Randomly cut springs in a harmonic dice lattice: the zero-point energy

Atoms of mass 1 (A) and 4 (B) on the infinite dice lattice (a triangular array of A sites, with a B site in every triangle joined to its corners) have one displacement x each. An A site (1/3 of all) has 6 neighbours, and a B site has 3 neighbours. A bond costs ½K(x_i − x_j)², with K = 1. Independently, with probability 3/4, each bond is removed.
Bound the quantum ground-state energy per atom, e, with ħ = 1.

Bounds and ranges, including those in percent, are rounded outwards (lower ends down, upper ends up). Gaps and other percentages come from the printed bounds.

Let ξ = 1 or 0 be the factor on a bond's stiffness, so that ξ_k = ⟨ξᵏ⟩ = 1/4 for every k ≥ 1. With D the force-constant matrix in mass-weighted coordinates, e = ½ tr √D per atom. This is 0.673533 to 0.673549 if every ξ = 1, and 0 if every ξ = 0. It is jointly concave in the ξ's and, as a trace norm, jointly convex in their square roots. By Jensen's inequality, the uniform crystal with ξ = 1/4 gives e ≤ 0.337, and that with ξ = 1/16 = ⟨√ξ⟩² gives e ≥ 0.168. The latter is also the energy of two pure domains, up to rounding.

At most μ₀ = 1/2 mode per atom can have ω > 0. The moments μ_k = tr Dᵏ per atom are sums over closed walks on the springs. Staying on one has the weight K(1/m_i + 1/m_j), and stepping to another at the same atom ±K/m. Using one bond j times brings a factor ξ_j:
μ₁ = (5/2)ξ₁ = 5/8
μ₂ = (25/8)ξ₂ + (41/4)ξ₁² = 91/64
μ₃ = (125/32)ξ₃ + (615/16)ξ₁ξ₂ + (641/16)ξ₁³ = 4101/1024
μ₄ = (625/128)ξ₄ + (1025/16)ξ₁ξ₃ + (2691/64)ξ₂² + (9131/32)ξ₁²ξ₂ + (241/2)ξ₁⁴ = 26177/2048

Now 2e sums ω over the modes, and μ_k sums ω²ᵏ. By Hölder's inequality, e ≤ ½√(μ₀μ₁) ≤ 0.2796 and e ≥ ½√(μ₁³/μ₂) ≥ 0.2071. Polynomials that are nonnegative for ω ≥ 0 and have no odd power beyond ω, summed over the modes, do better:
(ω − 1)²(ω − 1.5)²(ω² + 5ω + 7.75) = ω⁶ − 8ω⁴ + 36.4375ω² − 46.875ω + 17.4375 ≥ 0, so 93.75e ≤ 17.4375μ₀ + 36.4375μ₁ − 8μ₂ + μ₃, or e ≤ 0.2574.
ω(ω − 1)²(ω − 2)²(11ω³ + 66ω² + 139ω + 108) = 11ω⁸ − 114ω⁶ + 411ω⁴ − 740ω² + 432ω ≥ 0, so 864e ≥ 740μ₁ − 411μ₂ + 114μ₃ − 11μ₄, or e ≥ 0.2246.

Such polynomials with n double roots need the moments up to μ_2n, and the best roots are Gauss nodes. The moments are exact, from an expansion in the fluctuations of ξ with the listed number of terms.
n | μ_2n/μ_(2n−1) | terms | e ≥ | e ≤ | gap/upper bound | seconds from n − 1 to n
2 | 3.19 | 272 | 0.2276 | 0.2543 | 10% | 0.002
3 | 3.78 | 2165 | 0.2360 | 0.2493 | 5.3% | 0.005
4 | 4.25 | 16463 | 0.2409 | 0.2479 | 2.8% | 0.03
5 | 4.63 | 121031 | 0.2437 | 0.2475 | 1.5% | 0.3
6 | 4.95 | 870921 | 0.24494 | 0.24721 | 0.92% | 3
In all, 0.24494 ≤ e ≤ 0.24721.

The random mixture lies 45.4% to 46.9% above two pure domains. At other probabilities, with n = 5:
probability | μ₁ | μ₂ | e ≥ | e ≤ | excess over domains
0.1 | 2.25 | 11.115 | 0.6304 | 0.6348 | 3.9% to 4.8%
0.25 | 1.875 | 8.109375 | 0.5621 | 0.5708 | 11.2% to 13.0%
0.5 | 1.25 | 4.125 | 0.4253 | 0.4453 | 26.2% to 32.3%
0.9 | 0.25 | 0.415 | 0.105958 | 0.106181 | 57.3% to 57.7%